Bounding H² instead of H: five Pauli strings on four qubits

Each site has a spin ½ with Pauli matrices X, Y, Z, and a string is a product of these. Enclose the lowest eigenvalue E₀ of
  (a) H = Z₁Z₂ + X₂Z₃ + Y₃Z₄ + X₁X₂Z₄ − X₁Z₂Z₄
  (b) H = −Z₁Z₂ + X₂Z₃ + Y₃Z₄ − 2X₁X₂Z₄ − 2X₁Z₂Z₄
  (c) H = −Z₁Z₂ + X₂Z₃ − 2Y₃Z₄ − X₁X₂Z₄ + 2X₁Z₂Z₄

Bounds, including intermediate ones, are rounded outwards (lower ones down, upper ones up). Percentages come from the rounded numbers as printed.

(a) A sum Σ aP of mutually anticommuting strings squares to Σ a², so it is at least −√(Σ a²). Splitting the terms into such groups,
  Z₁Z₂ + X₂Z₃ − X₁Z₂Z₄ ≥ −√(1 + 1 + 1) = −√3
  X₁X₂Z₄ + Y₃Z₄ ≥ −2 (term by term)
and E₀ ≥ −2 − √3 ≥ −3.7321.

In H², only commuting pairs leave cross terms:
  2(Z₁Z₂)(Y₃Z₄) = 2Z₁Z₂Y₃Z₄
  2(Z₁Z₂)(X₁X₂Z₄) = −2Y₁Y₂Z₄
  2(X₂Z₃)(X₁X₂Z₄) = 2X₁Z₃Z₄
  2(Y₃Z₄)(X₁X₂Z₄) = 2X₁X₂Y₃
  2(Y₃Z₄)(−X₁Z₂Z₄) = −2X₁Z₂Y₃
So H² = 5 + 2Z₁Z₂Y₃Z₄ − 2Y₁Y₂Z₄ + 2X₁Z₃Z₄ + 2X₁X₂Y₃ − 2X₁Z₂Y₃.

Grouping again,
  2X₁X₂Y₃ − 2X₁Z₂Y₃ + 2X₁Z₃Z₄ ≤ √(4 + 4 + 4) = 2√3
  −2Y₁Y₂Z₄ + 2Z₁Z₂Y₃Z₄ ≤ 4 (term by term)
Thus H² ≤ 9 + 2√3 and E₀ ≥ −3.5305.

Squaring once more helps. B = H² − 5 has B² = 20 + 8X₁X₂Y₃ − 8Y₁Z₂X₃ − 8Y₁Y₂Z₄ + 8Z₁Z₂Y₃Z₄ + 8Z₁X₂Y₃Z₄, where
  −8Y₁Z₂X₃ + 8X₁X₂Y₃ + 8Z₁X₂Y₃Z₄ ≤ √(64 + 64 + 64) = 8√3
  −8Y₁Y₂Z₄ + 8Z₁Z₂Y₃Z₄ ≤ 16 (term by term)
so B ≤ 7.061 and E₀ ≥ −3.4729.

For an upper bound, start from the uniform mixture with Z₁Z₂ = X₁X₂Z₄ = Y₃Z₄ = −1. With c = cos θ and s = sin θ, U = exp(iθG/2) has U†PU = cP + i·sPG if P anticommutes with G. Apply U in turn for
  G = Y₂, c₁ = 15/17, s₁ = −8/17
  G = X₂X₃Z₄, c₂ = 12/13, s₂ = −5/13
Only products of the fixed strings have nonzero means in the starting state, so ⟨Z₁Z₂⟩ = −c₁c₂ = −180/221, ⟨X₂Z₃⟩ = s₂ = −5/13, ⟨Y₃Z₄⟩ = −c₂ = −12/13, ⟨X₁X₂Z₄⟩ = −c₁ = −15/17, ⟨X₁Z₂Z₄⟩ = −s₁c₂ = 96/221. This gives ⟨H⟩ = −180/221 − 5/13 − 12/13 − 15/17 − 96/221 = −760/221 ≤ −3.4389.

Hence −3.4729 ≤ E₀ ≤ −3.4389, a gap of 0.99% of the trial energy's depth below the spectrum's mean (at 0). Numerically (uncertified) E₀ ≈ −3.4495, so the lower bound has 69% of the slack.

(b) Grouping the terms,
  X₂Z₃ + Y₃Z₄ ≥ −√(1 + 1) = −√2
  −2X₁X₂Z₄ − 2X₁Z₂Z₄ ≥ −√(4 + 4) = −2√2
  −Z₁Z₂ ≥ −1
and E₀ ≥ −1 − 3√2 ≥ −5.2427.

The cross terms are
  2(−Z₁Z₂)(Y₃Z₄) = −2Z₁Z₂Y₃Z₄
  2(−Z₁Z₂)(−2X₁X₂Z₄) = −4Y₁Y₂Z₄
  2(X₂Z₃)(−2X₁X₂Z₄) = −4X₁Z₃Z₄
  2(Y₃Z₄)(−2X₁X₂Z₄) = −4X₁X₂Y₃
  2(Y₃Z₄)(−2X₁Z₂Z₄) = −4X₁Z₂Y₃
So H² = 11 − 2Z₁Z₂Y₃Z₄ − 4Y₁Y₂Z₄ − 4X₁Z₃Z₄ − 4X₁X₂Y₃ − 4X₁Z₂Y₃.

Grouping again,
  −4X₁X₂Y₃ − 4X₁Z₂Y₃ − 4X₁Z₃Z₄ ≤ √(16 + 16 + 16) = 4√3
  −4Y₁Y₂Z₄ − 2Z₁Z₂Y₃Z₄ ≤ 6 (term by term)
Thus H² ≤ 17 + 4√3 and E₀ ≥ −4.8917.

Squaring once more helps. B = H² − 11 has B² = 68 − 16X₁X₂Y₃ − 16Y₁Z₂X₃ − 16Y₁Y₂Z₄ − 32Z₁Z₂Y₃Z₄ + 32Z₁X₂Y₃Z₄, where
  −16Y₁Z₂X₃ − 16X₁X₂Y₃ ≤ √(256 + 256) = 16√2
  32Z₁X₂Y₃Z₄ − 32Z₁Z₂Y₃Z₄ ≤ √(1024 + 1024) = 32√2
  −16Y₁Y₂Z₄ ≤ 16
so B ≤ 12.3241 and E₀ ≥ −4.8296.

For an upper bound, start from the uniform mixture with Z₁Z₂ = X₁X₂Z₄ = 1, Y₃Z₄ = −1. Apply U in turn for
  G = Y₂, c₁ = 4/5, s₁ = 3/5
  G = Z₁Y₂Z₃, c₂ = 12/13, s₂ = 5/13
Then ⟨Z₁Z₂⟩ = c₁c₂ = 48/65, ⟨X₂Z₃⟩ = −c₁s₂ = −4/13, ⟨Y₃Z₄⟩ = −c₂ = −12/13, ⟨X₁X₂Z₄⟩ = c₁ = 4/5, ⟨X₁Z₂Z₄⟩ = s₁ = 3/5. This gives ⟨H⟩ = −48/65 − 4/13 − 12/13 − 2·(4/5) − 2·(3/5) = −62/13 ≤ −4.7692.

Hence −4.8296 ≤ E₀ ≤ −4.7692, a gap of 1.3% of the trial energy's depth below the spectrum's mean (at 0). Numerically E₀ ≈ −4.7992, so the lower bound has 50% of the slack.

(c) Grouping the terms,
  −Z₁Z₂ + X₂Z₃ + 2X₁Z₂Z₄ ≥ −√(1 + 1 + 4) = −√6
  −X₁X₂Z₄ − 2Y₃Z₄ ≥ −3 (term by term)
and E₀ ≥ −3 − √6 ≥ −5.4495.

The cross terms are
  2(−Z₁Z₂)(−2Y₃Z₄) = 4Z₁Z₂Y₃Z₄
  2(−Z₁Z₂)(−X₁X₂Z₄) = −2Y₁Y₂Z₄
  2(X₂Z₃)(−X₁X₂Z₄) = −2X₁Z₃Z₄
  2(−2Y₃Z₄)(−X₁X₂Z₄) = 4X₁X₂Y₃
  2(−2Y₃Z₄)(2X₁Z₂Z₄) = −8X₁Z₂Y₃
So H² = 11 + 4Z₁Z₂Y₃Z₄ − 2Y₁Y₂Z₄ − 2X₁Z₃Z₄ + 4X₁X₂Y₃ − 8X₁Z₂Y₃.

Grouping again,
  4X₁X₂Y₃ − 8X₁Z₂Y₃ − 2X₁Z₃Z₄ ≤ √(16 + 64 + 4) = 2√21
  −2Y₁Y₂Z₄ + 4Z₁Z₂Y₃Z₄ ≤ 6 (term by term)
Thus H² ≤ 17 + 2√21 and E₀ ≥ −5.1152.

Squaring once more helps. B = H² − 11 has B² = 104 + 16X₁X₂Y₃ + 16Y₁Z₂X₃ − 32Y₁Y₂Z₄ + 16Z₁Z₂Y₃Z₄ + 32Z₁X₂Y₃Z₄, where
  16Y₁Z₂X₃ + 16X₁X₂Y₃ + 32Z₁X₂Y₃Z₄ ≤ √(256 + 256 + 1024) = 16√6
  −32Y₁Y₂Z₄ + 16Z₁Z₂Y₃Z₄ ≤ 48 (term by term)
so B ≤ 13.8273 and E₀ ≥ −4.9828.

For an upper bound, start from the uniform mixture with Z₁Z₂ = X₁X₂Z₄ = Y₃Z₄ = 1. Apply U in turn for
  G = Y₂, c₁ = 21/29, s₁ = −20/29
  G = X₂X₃Z₄, c₂ = 40/41, s₂ = 9/41
Then ⟨Z₁Z₂⟩ = c₁c₂ = 840/1189, ⟨X₂Z₃⟩ = −s₂ = −9/41, ⟨Y₃Z₄⟩ = c₂ = 40/41, ⟨X₁X₂Z₄⟩ = c₁ = 21/29, ⟨X₁Z₂Z₄⟩ = s₁c₂ = −800/1189. This gives ⟨H⟩ = −840/1189 − 9/41 − 2·(40/41) − 21/29 + 2·(−800/1189) = −5882/1189 ≤ −4.9470.

Hence −4.9828 ≤ E₀ ≤ −4.9470, a gap of 0.72% of the trial energy's depth below the spectrum's mean (at 0). Numerically E₀ ≈ −4.9535, so the lower bound has 82% of the slack.